Order of two Bloch levels at M in a tetragonal lattice with space group P4/nmm

A particle in the infinite continuum has H = −∇² + V, with

V = 0.8 C₁ + 0.6 C₂
C₁ = sin x sin z + sin y sin z
C₂ = cos 2x cos z + cos 2y cos z

The coordinates are the phases bᵢ·r of the cell's reciprocal basis, so ∇² = ∂x² + ∂y² + 1.5∂z², with energies in units of ħ²b₁²/2m. Reciprocal vectors G = (h, j, l) have integer entries, and |G|² = h² + j² + 1.5l².

At Bloch vector k = (1/2, 1/2, 0), sector A is even under (x, y, z) → (−y + π, −x + π, z), and odd under (−x + π, y, z). Sector B is even under (−y, −x, −z), and odd under (−x + π, y, z). Bound their lowest levels, E_A and E_B, and Δ = E_B − E_A.

Bounds are rounded outwards (lower ones down, upper ones up). Percentages and bounds on Δ come from the printed numbers.

Term by term V ≥ −(0.8×2 + 0.6×2) = −2.8, and subdividing the cell proves V ≥ v = −2.01.

Sector A has symmetrized waves of kinetic energy 0.5, 2, 2, …, of which ten are needed.

function | kinetic energy t | mean square
f₁ = sin(x/2 + y/2) − cos(x/2 − y/2) | 0.5 | 1
f₂ = sin(x/2 + y/2) sin z − cos(x/2 − y/2) sin z | 2 | 1/2
f₃ = cos(3x/2 + y/2) + sin(3x/2 − y/2) + cos(x/2 + 3y/2) − sin(x/2 − 3y/2) | 2.5 | 2
f₄ = [cos(3x/2 + y/2) + sin(3x/2 − y/2) + cos(x/2 + 3y/2) − sin(x/2 − 3y/2)] cos z | 4 | 1
f₅ = [cos(3x/2 + y/2) + sin(3x/2 − y/2) + cos(x/2 + 3y/2) − sin(x/2 − 3y/2)] sin z | 4 | 1
f₆ = sin(x/2 + y/2) cos 2z − cos(x/2 − y/2) cos 2z | 6.5 | 1/2
f₇ = [sin(5x/2 + y/2) − cos(5x/2 − y/2) + sin(x/2 + 5y/2) − cos(x/2 − 5y/2)] cos z | 8 | 1
f₈ = [cos(3x/2 + y/2) + sin(3x/2 − y/2) + cos(x/2 + 3y/2) − sin(x/2 − 3y/2)] cos 2z | 8.5 | 1
f₉ = [cos(3x/2 + y/2) + sin(3x/2 − y/2) + cos(x/2 + 3y/2) − sin(x/2 − 3y/2)] sin 2z | 8.5 | 1
f₁₀ = [sin(5x/2 + y/2) − cos(5x/2 − y/2) + sin(x/2 + 5y/2) − cos(x/2 − 5y/2)] sin 2z | 12.5 | 1

C₁f₁ = −f₂ − (1/2) f₅
C₂f₁ = −(1/2) f₄ + (1/2) f₇
Vf₁ = −0.8 f₂ − 0.3 f₄ − 0.4 f₅ + 0.3 f₇
C₁f₂ = −(1/2) f₁ − (1/4) f₃ + (1/2) f₆ + (1/4) f₈
C₂f₂ = −(1/4) f₉ + (1/4) f₁₀
Vf₂ = −0.4 f₁ − 0.2 f₃ + 0.4 f₆ + 0.2 f₈ − 0.15 f₉ + 0.15 f₁₀

So f₁ has energy θ = 0.5, and squared couplings (after normalization) w₂ = 0.8²/2 = 0.32, w₄ = 0.3² = 0.09, w₅ = 0.4² = 0.16 and w₇ = 0.3² = 0.09. Orthogonal to f₁ and f₂, H ≥ t + v ≥ 2 − 2.01 = −0.01. So E = −0.011 is a lower bound if the Schur complement of H − E on f₁ and f₂ is nonnegative. Each other function lowers that by at most the product of its couplings over t + v − E, which leaves [[a, b], [b, c]], with
a = 0.511 − 0.25/2.001 − 0.09/6.001 ≥ 0.371
c = 1.0055 − 0.08/0.501 − 0.08/4.501 − 0.0625/6.501 − 0.0225/10.501 ≥ 0.8162
b = −0.4
As a > 0 and ac ≥ b², E_A ≥ −0.011. From above, f₁ + u f₂ has energy (0.5 − 0.8 u + u²)/(1 + 0.5 u²), and u = 0.47 gives E_A ≤ 0.311.

Sector B starts at t = 0.5, 2, 2.5, …, of which 13 are needed.

function | t | mean square
g₁ = cos(x/2 + y/2) − sin(x/2 − y/2) | 0.5 | 1
g₂ = sin(3x/2 + y/2) + cos(3x/2 − y/2) − sin(x/2 + 3y/2) + cos(x/2 − 3y/2) | 2.5 | 2
g₃ = [sin(3x/2 + y/2) + cos(3x/2 − y/2) + sin(x/2 + 3y/2) − cos(x/2 − 3y/2)] sin z | 4 | 1
g₄ = [sin(3x/2 + y/2) + cos(3x/2 − y/2) − sin(x/2 + 3y/2) + cos(x/2 − 3y/2)] cos z | 4 | 1
g₅ = cos(3x/2 + 3y/2) + sin(3x/2 − 3y/2) | 4.5 | 1
g₆ = cos(5x/2 + y/2) − sin(5x/2 − y/2) + cos(x/2 + 5y/2) − sin(x/2 − 5y/2) | 6.5 | 2
g₇ = cos(x/2 + y/2) cos 2z − sin(x/2 − y/2) cos 2z | 6.5 | 1/2
g₈ = [cos(5x/2 + y/2) − sin(5x/2 − y/2) + cos(x/2 + 5y/2) − sin(x/2 − 5y/2)] cos z | 8 | 1
g₉ = [sin(3x/2 + y/2) + cos(3x/2 − y/2) − sin(x/2 + 3y/2) + cos(x/2 − 3y/2)] cos 2z | 8.5 | 1
g₁₀ = cos(3x/2 + 3y/2) cos 2z + sin(3x/2 − 3y/2) cos 2z | 10.5 | 1/2
g₁₁ = [cos(5x/2 + y/2) − sin(5x/2 − y/2) + cos(x/2 + 5y/2) − sin(x/2 − 5y/2)] cos 2z | 12.5 | 1
g₁₂ = [sin(5x/2 + 3y/2) − cos(5x/2 − 3y/2) + sin(3x/2 + 5y/2) + cos(3x/2 − 5y/2)] sin 2z | 14.5 | 1
g₁₃ = [sin(7x/2 + y/2) + cos(7x/2 − y/2) + sin(x/2 + 7y/2) − cos(x/2 − 7y/2)] sin 2z | 18.5 | 1

C₁g₁ = (1/2) g₃
C₂g₁ = (1/2) g₄ + (1/2) g₈
Vg₁ = 0.4 g₃ + 0.3 g₄ + 0.3 g₈
C₁g₃ = (1/2) g₁ + (1/4) g₂ − (1/2) g₅ − (1/4) g₆ − (1/2) g₇ − (1/4) g₉ + (1/2) g₁₀ + (1/4) g₁₁
C₂g₃ = (1/4) g₁₂ + (1/4) g₁₃
Vg₃ = 0.4 g₁ + 0.2 g₂ − 0.4 g₅ − 0.2 g₆ − 0.4 g₇ − 0.2 g₉ + 0.4 g₁₀ + 0.2 g₁₁ + 0.15 g₁₂ + 0.15 g₁₃

Here θ = 0.5, and w₃ = 0.4² = 0.16, w₄ = 0.3² = 0.09 and w₈ = 0.3² = 0.09. Keeping g₁ and g₃, with E = −0.011 below 2 − 2.01:
a = 0.511 − 0.09/2.001 − 0.09/6.001 ≥ 0.451
c = 4.011 − 0.08/0.501 − 0.16/2.501 − 0.16/4.501 − 0.04/6.501 − 0.08/8.501 − 0.04/10.501 − 0.0225/12.501 − 0.0225/16.501 ≥ 3.7292
b = 0.4
As a > 0 and ac ≥ b², E_B ≥ −0.011. From above, g₁ + u g₃ has energy (0.5 + 0.8 u + 4 u²)/(1 + u²), and u = −0.11 gives E_B ≤ 0.455.

So far −0.322 ≤ Δ ≤ 0.466, which leaves the order open. Now let P project on a sector's n functions of least kinetic energy, listed above or not. Ritz's upper bound ignores the rest. Schur's lower bound keeps the couplings to them, but lowers V to −2.01 among them. Aronszajn's lowers W = V + 2.01 ≥ 0 to WP(PWP)⁻¹PW, and also bounds the second level, which Temple's inequality needs.

sector | n | Ritz (upper) | Schur | Aronszajn | Temple | (upper − best lower)/splitting | time
A | 1 | 0.50 | −0.42 | −0.29 | no bound | 403% | 5 ms
A | 3 | 0.32 | 0.11 | 0.14 | −1.53 | 92% | 5 ms
A | 7 | 0.239 | 0.214 | 0.215 | 0.144 | 12% | 6 ms
A | 17 | 0.2222 | 0.2207 | 0.2208 | 0.2127 | 0.71% | 7 ms
A | 38 | 0.221052 | 0.220991 | 0.220992 | 0.220362 | 0.031% | 10 ms
A | 88 | 0.22099754 | 0.22099743 | 0.22099743 | 0.22099549 | 5.6×10⁻⁵% | 23 ms
B | 1 | 0.50 | −0.02 | −0.02 | no bound | 265% | 5 ms
B | 3 | 0.50 | 0.33 | 0.34 | 0.22 | 82% | 4 ms
B | 7 | 0.430 | 0.412 | 0.412 | 0.359 | 9.2% | 5 ms
B | 16 | 0.41742 | 0.41686 | 0.41687 | 0.41351 | 0.28% | 6 ms
B | 37 | 0.4169643 | 0.4169582 | 0.4169582 | 0.4168785 | 0.0031% | 9 ms
B | 85 | 0.41695883 | 0.41695880 | 0.41695880 | 0.41695836 | 1.5×10⁻⁵% | 21 ms

Hence 0.19596126 ≤ Δ ≤ 0.19596140, and A is lower. Among all the levels at this k (uncertified), E_A is shared by bands 1 and 2 and E_B is shared by bands 3 and 4.

First-order perturbation theory gives Δ = 0, missing the splitting. Second order gives 0.5 − 0.32/1.5 − 0.25/3.5 − 0.09/7.5 ≈ 0.20324 for A, which is provably too low, by about 9.1% of |Δ|. For B it gives 0.5 − 0.25/3.5 − 0.09/7.5 ≈ 0.41657, which is provably too low, by about 0.20% of |Δ|.

Against E_A ≈ 0.22100, at n = 7 the Ritz value, 0.23874, is 0.01774 too high and the Schur bound, 0.21472, is 0.00628 too low. The omitted part of the state has mean kinetic energy 7.8 and mean potential −0.1 (uncertified), where the bound assumes −2.01. Giving every omitted function the least of their kinetic energies, 6, makes the Schur bound 0.20276, which multiplies its error by 2.9. Using the floor −2.8 instead makes the Schur bound 0.21057, which multiplies its error by 1.7.